Ground-state bootstrap of a soft mode with two components

On the whole of ℝ², with ħ = 1, H = ½(p_x² + p_y²) + V and
  V = 0.5(x² + y²) + 0.5(x² + y²)² + 0.25x²y² − 3x².
Bound the ground energy E₀ on both sides.

Bounds, including derived ones, are rounded outwards (lower ones down, upper ones up). Widths and growth factors come from the printed numbers, and keep two significant digits.

Expanded, V = 0.5x⁴ + 1.25x²y² + 0.5y⁴ − 2.5x² + 0.5y². The ground state is invariant under y → −y and x → −x. The partial derivatives of V are
  V_x = 2x³ + 2.5xy² − 5x
  V_y = 2.5x²y + 2y³ + y
Stationarity, ⟨[H, O]⟩ = 0, gives
  O = xp_x: ⟨p_x²⟩ = 2⟨x⁴⟩ + 2.5⟨x²y²⟩ − 5⟨x²⟩
  O = yp_y: ⟨p_y²⟩ = 2.5⟨x²y²⟩ + 2⟨y⁴⟩ + ⟨y²⟩
So E₀ = ⟨ε⟩, with ε = 1.5x⁴ + 3.75x²y² + 1.5y⁴ − 5x² + y².

Every state has ⟨O†O⟩ ≥ 0, and the ground state also has ⟨O†[H, O]⟩ ≥ 0, as O cannot lower its energy. For O = ∂_x + W, with a polynomial W, these are ⟨P⟩ ≥ 0 and ⟨N⟩ ≥ 0, where
  P = xV_x + W² − W_x, N = ½V_xx − 2WV_x + 0.5|∇W|², and likewise in the other variables.

From below:
  O = ∂_x + 0.2x: P₁ = 2x⁴ + 2.5x²y² − 4.96x² − 0.2
  O = ∂_y + 2.5y: P₂ = 2.5x²y² + 2y⁴ + 7.25y² − 2.5
  ε − 0.5P₁ − 0.5P₂ = 0.5x⁴ + 1.25x²y² + 0.5y⁴ − 2.52x² − 2.625y² + 1.35
This equals −2.14 + 0.3x²y² + vᵀGv, where the positive pivots of G's Gaussian elimination show that it is a sum of squares:
  v = (y², x², 1), G = [0.5, 0.475, −1.3125; 0.475, 0.5, −1.26; −1.3125, −1.26, 3.49], pivots ≈ 0.50, 0.049, 0.041
Hence E₀ ≥ −2.14.

From above:
  O = ∂_x + x: N₃ = −4x⁴ − 5x²y² + 13x² + 1.25y² − 2
  O = ∂_y + 2.5y: N₄ = −12.5x²y² − 10y⁴ + 1.25x² − 2y² + 3.625
  −ε − 0.4N₃ − 0.2N₄ = 0.1x⁴ + 0.75x²y² + 0.5y⁴ − 0.45x² − 1.1y² + 0.075
This equals −0.56 + 0.35x²y² + vᵀGv:
  v = (y², x², 1), G = [0.5, 0.2, −0.55; 0.2, 0.1, −0.225; −0.55, −0.225, 0.635], pivots ≈ 0.50, 0.020, 0.029
Hence E₀ ≤ 0.56.

From below:
  O = ∂_x − 1.4x + 0.6x³ + 0.2xy²: P₅ = 0.36x⁶ + 0.24x⁴y² + 0.04x²y⁴ + 0.32x⁴ + 1.94x²y² − 4.84x² − 0.2y² + 1.4
  O = ∂_x + 0.1x + 0.4x³ + 0.2xy²: N₆ = −1.6x⁶ − 2.8x⁴y² − x²y⁴ + 4.32x⁴ + 1.82x²y² + 0.02y⁴ + 4.12x² + 1.27y² − 2.495
  O = ∂_y + 0.7y + 0.7x²y + 0.6y³: P₇ = 0.49x⁴y² + 0.84x²y⁴ + 0.36y⁶ + 3.48x²y² + 2.84y⁴ − 0.7x² − 0.31y² − 0.7
  O = ∂_y + 2.4y + 0.7y³: N₈ = −3.5x²y⁴ − 2.8y⁶ − 12x²y² − 8.795y⁴ + 1.25x² + 3.24y² + 3.38
  ε − 1.15P₅ − 0.26N₆ − 0.826P₇ − 0.121N₈ = 0.002x⁶ + 0.04726x⁴y² − 0.05634x²y⁴ + 0.04144y⁶ + 0.0088x⁴ − 0.37668x²y² + 0.213155y⁴ − 0.07825x² + 0.76382y² − 0.79208
This equals −0.92 + Σ vᵀGv:
  v = (x², 1), G = [0.0186, −0.045625; −0.045625, 0.12792], pivots ≈ 0.019, 0.016
  v = (x³, x), G = [0.002, −0.0049; −0.0049, 0.013], pivots ≈ 0.0020, 0.0010
  v = (y³, x²y, y), G = [0.04144, −0.02817, 0.1065775; −0.02817, 0.04726, −0.18834; 0.1065775, −0.18834, 0.76382], pivots ≈ 0.041, 0.028, 0.012
Hence E₀ ≥ −0.92.

Give weight 1 to x and y and weight 2 to each momentum. Both conditions, for all O up to a total weight, and stationarity, for products of two such O, form a semidefinite program in the moments. Its least and greatest ⟨H⟩ bound E₀, and its duals are checked exactly. The width between the bounds is relative to the zero-point energy, E₀ − min V ≈ 2.65.

constraints | free moments | lower | upper | width | seconds
⟨V⟩ with position moments only | 5 | −3.1251 | none | — | 0.02
weight 2, without ⟨O†[H, O]⟩ ≥ 0 | 5 | −1.85 | none | — | 0.02
weight 2 (8 operators) | 5 | −1.85 | 0.44 | 0.86 | 0.05
weight 3 (16 operators) | 10 | −0.63 | 0.13 | 0.29 | 0.06
weight 4 (30 operators) | 16 | −0.4845 | −0.346 | 0.052 | 0.1
weight 5 (50 operators) | 25 | −0.47765 | −0.442 | 0.013 | 0.3
weight 6 (80 operators) | 35 | −0.4774326 | −0.47723 | 7.6×10⁻⁵ | 0.9
weight 7 (120 operators) | 49 | −0.47742524 | −0.47742505 | 7.2×10⁻⁸ | 3

Trial states give E₀ ≤ −0.455 (Hartree product) and E₀ ≤ −0.47742506 (44 oscillator states a variable). The bootstrap's upper bound passes the first at weight 6.

With constraints left out at weight 6, each bound's distance from the opposite end of the best interval, [−0.47742524, −0.47742506], grows by the factor in brackets:

restriction | lower | upper
momenta appear in no product | −0.74 (×35000) | 0.20 (×3500)
⟨O†O⟩ only without momenta | −0.4774342 (×1.2) | −0.459 (×94)
⟨O†O⟩ only to weight 5 | −0.4774341 (×1.2) | −0.466 (×59)
no O of weight 6 acts on x | −0.47764 (×29) | −0.445 (×170)
no O of weight 6 acts on y | −0.477489 (×8.5) | −0.461 (×84)

The same constraints bound other means. The further columns are uncertified.

mean of | certified at weight 6 | a loose optimum at weight 2, without ⟨O†[H, O]⟩ ≥ 0 | Hartree product state
x² | [1.69841, 1.69884] | 2.320 | 1.70
y² | [0.20609, 0.20611] | 0.20 | 0.20
x²y² | [0.31379, 0.31386] | 0 within 10⁻⁴ | 0.34
x⁴ | [4.2945, 4.2960] | 5.854 | 4.28
p_x² | [0.88156, 0.88244] | 0.11 | 0.90

The loose optimum has ⟨x⁴⟩/⟨x²⟩² = 1.09, while the true ratio is in [1.488, 1.490]. The variance of x is at least 1.698, so the dipole sum rule makes its polarizability at least 4 × 1.698² ≥ 11.532. The harmonic approximation min V + ½Σω, with min V ≈ −3.125 and ω ≈ 2.69, 3.16, gives −0.2, which is provably too high.